Ising model on the body-centred tetragonal lattice: how to share the energy among clusters

The infinite body-centred tetragonal lattice consists of the integer points (x, y, z) with all three coordinates even or all odd, with metric R² = x² + y² + 3z². Each site has a spin σ = ±1, and H = Σ J σᵢσⱼ − Σ h σᵢ, counting each pair once, with couplings labelled by symmetry class.

class | R² | example | pairs per site
1 | 4 | (0,0,0) to (2,0,0) | 2
2 | 5 | (0,0,0) to (1,1,1) | 4
4 | 12 | (0,0,0) to (0,0,2) | 1

Bound the ground-state energy per site, E₀, for (J₁, J₂, J₄, h) = (3, 3, 1, 11), (4, 2, −2, 21) and (4, 3, 1, 21).

With spatial averages M = ⟨σ⟩ and C = ⟨σᵢσⱼ⟩, the energy per site is E = 2J₁C₁ + 4J₂C₂ + J₄C₄ − hM. If a cluster's energy ε averages to E over its symmetry images, then E₀ ≥ min ε. Equal shares divide each coefficient by the number of such terms in the cluster. Optimized shares, from a linear program, move weight between terms that are congruent under the lattice's symmetries. Consistent marginals also allow differences of congruent products that are not in H, which average to zero too. Every bound is checked exactly on all states. The clusters need not be nested, and a site's letter also stands for its value.

sites | cluster | terms in M, C₁, C₂, C₄ | states up to symmetry
6 | a (1,1,−1), b (0,0,0), c (2,0,0), d (0,2,0), e (2,2,0), f (1,1,1) | 6, 4, 8, 1 | 18
8 | a (1,−1,−1), b (1,1,−1), c (0,0,0), d (2,0,0), e (1,−1,1), f (1,1,1), g (0,0,2), k (2,0,2) | 8, 4, 12, 4 | 55
11 | a (1,1,−1), b (0,0,0), c (2,0,0), d (0,2,0), e (2,2,0), f (1,1,1), g (0,0,2), k (2,0,2), l (0,2,2), m (2,2,2), o (1,1,3) | 11, 8, 16, 6 | 246
13 | a (0,0,0), b (2,0,0), c (0,2,0), d (2,2,0), e (1,−1,1), f (−1,1,1), g (1,1,1), k (3,1,1), l (1,3,1), m (0,0,2), o (2,0,2), p (0,2,2), r (2,2,2) | 13, 12, 24, 4 | 708

The 6-site cluster can be checked by hand. The table below lists its states up to symmetry, with their sums of the terms in M, C₁, C₂, C₄, and their energies.
For (3, 3, 1, 11), equal shares for (M, C₁, C₂, C₄) are (−11/6, 3/2, 3/2, 1), which gives ε₁ ≥ −26/3.
For (4, 2, −2, 21), equal shares are (−7/2, 2, 1, −2), which gives ε₂ ≥ −17. Adding (4/3)(a + f) − (2/3)(b + c + d + e), which averages to 0, gives ε₂′ ≥ −43/3.
For (4, 3, 1, 21), equal shares are (−7/2, 2, 3/2, 1), which gives ε₃ ≥ −14. Adding (2/3)(a + f) − (1/3)(b + c + d + e), which averages to 0, gives ε₃′ ≥ −38/3.

abcdef | sums of its terms | 6ε₁ | 2ε₂ | 3ε₂′ | 2ε₃ | 3ε₃′
++++++ | 6, 4, 8, 1 | 48 | −14 | −21 | 0 | 0
+++++− | 4, 4, 0, −1 | −14 | −8 | −20 | −14 | −25
++++−+ | 4, 0, 4, 1 | −2 | −24 | −32 | −14 | −19
++++−− | 2, 0, 0, −1 | −28 | −10 | −19 | −16 | −26
+++−−+ | 2, 0, 0, 1 | −16 | −18 | −19 | −12 | −14
+++−−− | 0, 0, 0, −1 | −6 | 4 | 6 | −2 | −3
++−−++ | 2, −4, 0, 1 | −52 | −34 | −43 | −28 | −38
++−−+− | 0, −4, 0, −1 | −42 | −12 | −18 | −18 | −27
++−−−+ | 0, 0, −4, 1 | −30 | −12 | −6 | −10 | −9
++−−−− | −2, 0, 0, −1 | 16 | 18 | 31 | 12 | 20
+−−−−+ | −2, 4, −8, 1 | −8 | 10 | 31 | 8 | 20
+−−−−− | −4, 4, 0, −1 | 74 | 48 | 80 | 42 | 67
−++++− | 2, 4, −8, 1 | −52 | −18 | −43 | −20 | −38
−+++−− | 0, 0, −4, 1 | −30 | −12 | −30 | −10 | −21
−++−−− | −2, 0, 0, 1 | 28 | 10 | 7 | 16 | 20
−+−−+− | −2, −4, 0, 1 | −8 | −6 | −17 | 0 | −4
−+−−−− | −4, 0, 4, 1 | 86 | 32 | 44 | 42 | 61
−−−−−− | −6, 4, 8, 1 | 180 | 70 | 105 | 84 | 126

For (3, 3, 1, 11), take σ = −1 only where x + y + z ≡ 0, 1 mod 4 (4-site cell). Its moments (M, C₁, C₂, C₄) are (0, −1, 0, −1), so E₀ ≤ −7. The table gives a lowest state of each cluster under equal shares, and its lower bounds. Gaps, in brackets, are relative to the ordering energy (a uniformly random configuration’s energy minus this one’s), 7. Consistent marginals gain nothing over optimized shares on these clusters. An entry “same” repeats the bound to its left.

sites | lowest state | equal | optimized
6 | ++−−++ | −26/3 (24%) | same
8 | ++−−+++− | −29/4 (3.6%) | −7
11 | −++++−++++− | −10 (43%) | −26/3 (24%)
13 | +−−+++−++−++− | −124/13 (36%) | −7

So E₀ = −7. On 8 sites equal shares pick ++−−+++−, which, averaged over the cluster's symmetries, gives ⟨cd⟩ = 1 but ⟨ab⟩ = 0, although these are congruent.

For (4, 2, −2, 21), take σ = −1 only at (0,0,0), with periods (2,2,0), (2,−2,0), (0,0,2) (4-site cell). Its moments are (1/2, 0, 0, 1), so E₀ ≤ −25/2. Gaps, in brackets, are relative to the ordering energy, 25/2. Consistent marginals gain nothing over optimized shares on these clusters.

sites | lowest state | equal | optimized
6 | ++−−++ | −17 (36%) | −43/3 (15%)
8 | +++−+++− | −25/2 | same
11 | ++−−+++−−++ | −173/11 (26%) | −43/3 (15%)
13 | +−−+++−+++−−+ | −193/13 (19%) | −25/2

So E₀ = −25/2. On 6 sites equal shares pick ++−−++, which gives ⟨b⟩ = 0 but ⟨a⟩ = 1.

For (4, 3, 1, 21), take σ = −1 only where x + y + z ≡ 0 mod 4 (4-site cell). Its moments are (1/2, 0, 0, 0), so E₀ ≤ −21/2. Gaps, in brackets, are relative to the ordering energy, 21/2. Consistent marginals gain nothing over optimized shares on these clusters.

sites | lowest state | equal | optimized
6 | ++−−++ | −14 (33%) | −38/3 (21%)
8 | +++−++−+ | −21/2 | same
11 | ++−−++−++−+ | −464/33 (34%) | −38/3 (21%)
13 | +−−+++−++−++− | −180/13 (32%) | −21/2

So E₀ = −21/2.

The linear programs for the two largest clusters took 0.09 s on 11 sites and 0.3 s on 13 sites.